Replacing the long-range repulsion in an 11-dot piece of the triangular lattice by a short-range lower bound

The dots, with one orbital each, lie on a triangular grid:

 1   2   3   4
   5       6   7   8
         9      10
          11

The 14 nearest-neighbour bonds are 1–2–3–4, 6–7–8, 1–5, 2–5, 3–6, 4–6, 4–7, 6–9, 7–10, 8–10 and 9–11. The Hamiltonian is H = −t Σ hᵢⱼ + U Σ nᵢ↑nᵢ↓ + Σ Vᵢⱼnᵢnⱼ, where hᵢⱼ = Σσ (c†ᵢσ cⱼσ + h.c.) hops along a bond. Here t = 1 and U = 8, so energies are in units of t. The last sum has each pair of dots once. At r spacings apart, Vᵢⱼ is 1.6/r rounded to 0.01.

E₀ is the lowest energy of this finite extended Hubbard model with three electrons. How much of the repulsion can a short-range model keep, while staying below it as an operator?

Bounds are rounded outwards (lower ones down, upper ones up), and the uniform repulsion W is rounded down. Errors come from the printed numbers.

Up to one-body terms the repulsion is ½Σᵢⱼ Vᵢⱼnᵢnⱼ, with Vᵢᵢ = U. Some of its rows are:
dot 1: 8.00, 1.60, 0.80, 0.53, 1.60, 0.60, 0.44, 0.35, 0.60, 0.37, 0.44
dot 2: 1.60, 8.00, 1.60, 0.80, 1.60, 0.92, 0.60, 0.44, 0.80, 0.46, 0.53
dot 3: 0.80, 1.60, 8.00, 1.60, 0.92, 1.60, 0.92, 0.60, 0.92, 0.60, 0.60
dot 4: 0.53, 0.80, 1.60, 8.00, 0.60, 1.60, 1.60, 0.92, 0.80, 0.80, 0.60
dot 5: 1.60, 1.60, 0.92, 0.60, 8.00, 0.80, 0.53, 0.40, 0.92, 0.44, 0.60
dot 6: 0.60, 0.92, 1.60, 1.60, 0.80, 8.00, 1.60, 0.80, 1.60, 0.92, 0.92

Put xᵢ = nᵢ − ρᵢ, with ρ = (0.35, 0.32, 0.22, 0.3, 0.31, 0.36, 0.4, 0.3, 0.12, 0.28, 0.04) rounded from the density of H's numerical ground state and adjusted so that Σxᵢ = 0; all eigenvalues below are on such neutral vectors. If V − W is positive semidefinite on them, dropping ½x·(V − W)x can only lower the energy. This is Onsager's argument, and it leaves the repulsion W and a one-body potential. The simpler model's ground state, tried in the full H, also gives an upper bound. A uniform on-site W can be as large as V's least eigenvalue, 5.787, whose charge pattern is (0.11, −0.33, 0.50, −0.25, 0.05, −0.49, 0.48, −0.13, 0.24, −0.11, −0.09). With W = 5.78, the dropped term's mean in H's numerical ground state is spread over V's eigenvectors as follows.

eigenvalue v | ⟨x²⟩ along it | ½(v − 5.78)⟨x²⟩
5.787 | 0.2916 | 0.001
6.004 | 0.2331 | 0.026
6.143 | 0.2963 | 0.054
6.346 | 0.3045 | 0.086
6.396 | 0.2921 | 0.090
6.587 | 0.2059 | 0.083
6.785 | 0.2361 | 0.119
8.322 | 0.1108 | 0.141
8.394 | 0.1169 | 0.153
10.087 | 0.0399 | 0.086

A small semidefinite program then chooses, for each of three ranges, a W that is positive semidefinite on neutral vectors and makes that mean nearly least, and V − W ⪰ 0 is checked exactly after rounding. The longest-ranged W is not shown. The table has each entry where some W isn't 0.

dot or pair | V | W on-site | W up to one bond
1 | 8.00 | 6.30 | 7.03
2 | 8.00 | 5.98 | 6.64
3 | 8.00 | 5.28 | 6.84
4 | 8.00 | 6.20 | 6.68
5 | 8.00 | 6.42 | 6.71
6 | 8.00 | 5.95 | 6.67
7 | 8.00 | 5.69 | 6.83
8 | 8.00 | 6.34 | 7.17
9 | 8.00 | 5.54 | 6.75
10 | 8.00 | 6.23 | 7.03
11 | 8.00 | 6.06 | 6.96
1–2 | 1.60 | 0 | 0.53
1–5 | 1.60 | 0 | 0.57
2–3 | 1.60 | 0 | 0.54
2–5 | 1.60 | 0 | 0.39
3–4 | 1.60 | 0 | 0.57
3–6 | 1.60 | 0 | 0.51
4–6 | 1.60 | 0 | 0.44
4–7 | 1.60 | 0 | 0.45
6–7 | 1.60 | 0 | 0.48
6–9 | 1.60 | 0 | 0.47
7–8 | 1.60 | 0 | 0.70
7–10 | 1.60 | 0 | 0.68
8–10 | 1.60 | 0 | 0.83
9–11 | 1.60 | 0 | 0.64

Each interacting model's energy is certified by Cholesky factorization in every spin sector, in about 0.06 s. The best determinant found gives −4.637, which is 0.301 above the last row's upper bound. Errors are measured from that bound, as shares of this correlation energy.

W | largest eigenvalue of V − W | dropped term's mean in H's state | Σ⟨nᵢ↑nᵢ↓⟩ in the simpler model | E₀ ≥ | E₀ ≤ | lower bound's error
none (Hartree) | 10.09 | 6.986 | 0.53 | −13.773 | 1.351 | 2935%
uniform on-site | 4.31 | 0.839 | 0.04 | −5.852 | −4.832 | 304%
on-site | 3.96 | 0.579 | 0.04 | −5.609 | −4.810 | 223%
up to one bond | 2.02 | 0.183 | 0.03 | −5.127 | −4.931 | 63%
up to two bonds | 0.96 | 0.103 | 0.03 | −5.045 | −4.934 | 36%
all of V | 0.00 | 0.000 | 0.03 | −4.939 | −4.938 | –

Cutting V off in the fluctuations x, while keeping the one-body potential, isn't safe. Taking U alone or U and the bonds' Vᵢⱼ as W leaves least eigenvalues of −2.21 and −2.41 in V − W, and gives energies of about −3.442 and −4.800, both above E₀.